Is there a complete gap above band 1 of a rectangular lattice with plane group pm?

An atom in the infinite continuum has H = −∇² + V with

V = −0.6 cos y + 0.5 sin y + 0.6 cos x cos y.

The coordinates are the phases bᵢ·r of the cell's reciprocal basis, so ∇² = ∂x² + 1.5∂y², with energies in units of ħ²b₁²/2m. Reciprocal vectors G = (h, j) have integer entries, and |G|² = h² + 1.5j². Bound Δ = min E₂(k) − max E₁(k), over the whole Brillouin zone of the primitive cell.

Bounds are rounded outwards (lower ones down, upper ones up), and squared distances are rounded up. Percentages and bounds on Δ come from the printed numbers, unless marked “before rounding” or “by slope”.

Term by term V ≥ −(0.6×1 + 0.5×1 + 0.6×1) = −1.7, and subdividing the cell proves V ≥ v = −1.31.

Symmetry and time reversal leave 1/4 of the zone, a quadrilateral with corners Γ = (0, 0), X = (1/2, 0), Y = (0, 1/2) and S = (1/2, 1/2), where |k|² ≤ 5/8. Plane waves up to a cutoff give upper bounds. On the rest H(k) ≥ d(G) = (|G| − |k|max)² − 1.31. If every d exceeds 0.8, subtracting Σ V|G⟩⟨G|V/(d − 0.8) over them (Schur) gives a lower matrix, whose levels below 0.8 are lower bounds at every k. Where a coarse search puts the edges, the two matrices give:

G² up to | waves | least d | E₁ at S | E₂ at X
4 | 11 | (√5.5 − 0.791)² − 1.31 ≈ 1.1 | [−0.179, 0.063] | [0.053, 0.138]
9 | 23 | (√10 − 0.791)² − 1.31 ≈ 4.3 | [0.0181, 0.0209] | [0.12958, 0.13014]
17.5 | 51 | (√22 − 0.791)² − 1.31 ≈ 13.9 | [0.019144, 0.019146] | [0.129892, 0.129893]

With 51 waves, the symmetry points and corners show that Δ ≤ 0.13 − 0.019 = 0.111:

k | levels for V = 0 | E₁ | E₂
Γ | 0, 1 (×2) | [−0.229, −0.228] | [0.737, 0.738]
X | 1/4 (×2) | [−0.067, −0.066] | [0.129, 0.130]
Y | 3/8 (×2) | [−0.117, −0.116] | [0.623, 0.624]
S | 5/8 (×4) | [0.019, 0.020] | [0.292, 0.293]

In between, use that H(k) − |k|² is affine in k. Cut the domain into six cells and freeze the lowest state of each centre. Its energy is at least E₁ and convex in k, so the corners prove E₁ ≤ 0.104:

corners | top Ritz value there
Γ, Y, (1/4, 1/4) | −0.170, 0.001, −0.120
Γ, X, (1/4, 1/4) | −0.213, 0.002, −0.102
(1/4, 1/4), Y, (1/4, 1/2) | −0.066, −0.092, −0.044
(1/4, 1/4), (1/4, 1/2), S | −0.060, −0.043, 0.090
(1/4, 1/4), X, (1/2, 1/4) | −0.086, −0.021, 0.005
(1/4, 1/4), (1/2, 1/4), S | −0.072, 0.004, 0.104

For E₂, cut the domain afresh, and in each cell add to the lower matrix a large multiple of the projector on the centre's lowest state. That has rank one, so the least eigenvalue μ is still at most E₂. For any point c, μ − |k − c|² is concave in k, so its least value at the corners bounds the whole cell. With rounded entries this gives E₂ ≥ 0.093:

corners | μ there | c | squared distance to c | least difference
Γ, Y, S | 0.725, 0.571, 0.204 | (0.46, 0.46) | 0.529, 0.214, 0.004 | 0.196
Γ, (1/4, 0), (1/4, 1/4) | 0.736, 0.356, 0.406 | (0.25, 0.06) | 0.068, 0.006, 0.055 | 0.350
(1/4, 0), (3/8, 1/8), (1/4, 1/4) | 0.356, 0.216, 0.409 | (3/8, 1/8) | 0.040, 0, 0.040 | 0.216
(1/4, 0), X, (3/8, 1/8) | 0.345, 0.093, 0.220 | X | 0.063, 0, 0.040 | 0.093
(1/4, 1/4), X, (1/2, 1/4) | 0.381, 0.108, 0.171 | (0.5, 0.04) | 0.129, 0.003, 0.067 | 0.104
(1/4, 1/4), (1/2, 1/4), S | 0.368, 0.177, 0.270 | (1/2, 1/4) | 0.063, 0, 0.094 | 0.176

Conversely, E₁ ≥ 0.0191444 at S and E₂ ≤ 0.1298930 at X, so Δ ≤ 0.1107486. The slack is the distance to that, as a share of its size. Now bisect the worst cell repeatedly, each half keeping its parent's bound if that is better. Here the corner values and distances aren't rounded. For comparison, the last column uses only that √(E + 1.31) has slope at most 1 in k, with at least as many cells.

cells | max E₁ ≤ | min E₂ ≥ | Δ ≥ | slack | time | Δ ≥, by slope
2 + 2 | 0.251 | 0.049 | −0.202 | 282% | 16 ms | −1.689
6 + 6 | 0.104 | 0.093 | −0.011 | 110% | 63 ms | −0.861
24 + 24 | 0.01939 | 0.12975 | 0.11036 | 0.35% | 0.3 s | −0.270
100 + 100 | 0.0191458 | 0.1298928 | 0.1107470 | 0.0014% | 1.2 s | −0.002

So 0.1107470 ≤ Δ ≤ 0.1107486, and the gap is complete. Before rounding, the cutoff's uncertainty in the two levels behind the upper bound makes up nearly all of this interval. Discarding the cells whose bounds rule them out puts the maximum within 0.0062 of S and the minimum within 0.0006 of X, up to symmetry, so the gap is indirect.

The same proof at other depths gives:

V scaled by | max E₁ | min E₂ | Δ
0.25 | [0.490, 0.491] | [0.242, 0.243] | [−0.249, −0.247]
0.5 | [0.343, 0.344] | [0.218, 0.219] | [−0.126, −0.124]
0.75 | [0.185, 0.187] | [0.180, 0.182] | [−0.007, −0.003]
1 | [0.0191444, 0.0191458] | [0.1298928, 0.1298930] | [0.1107470, 0.1107486]

The gap opens between 0.75 and 1 times this depth.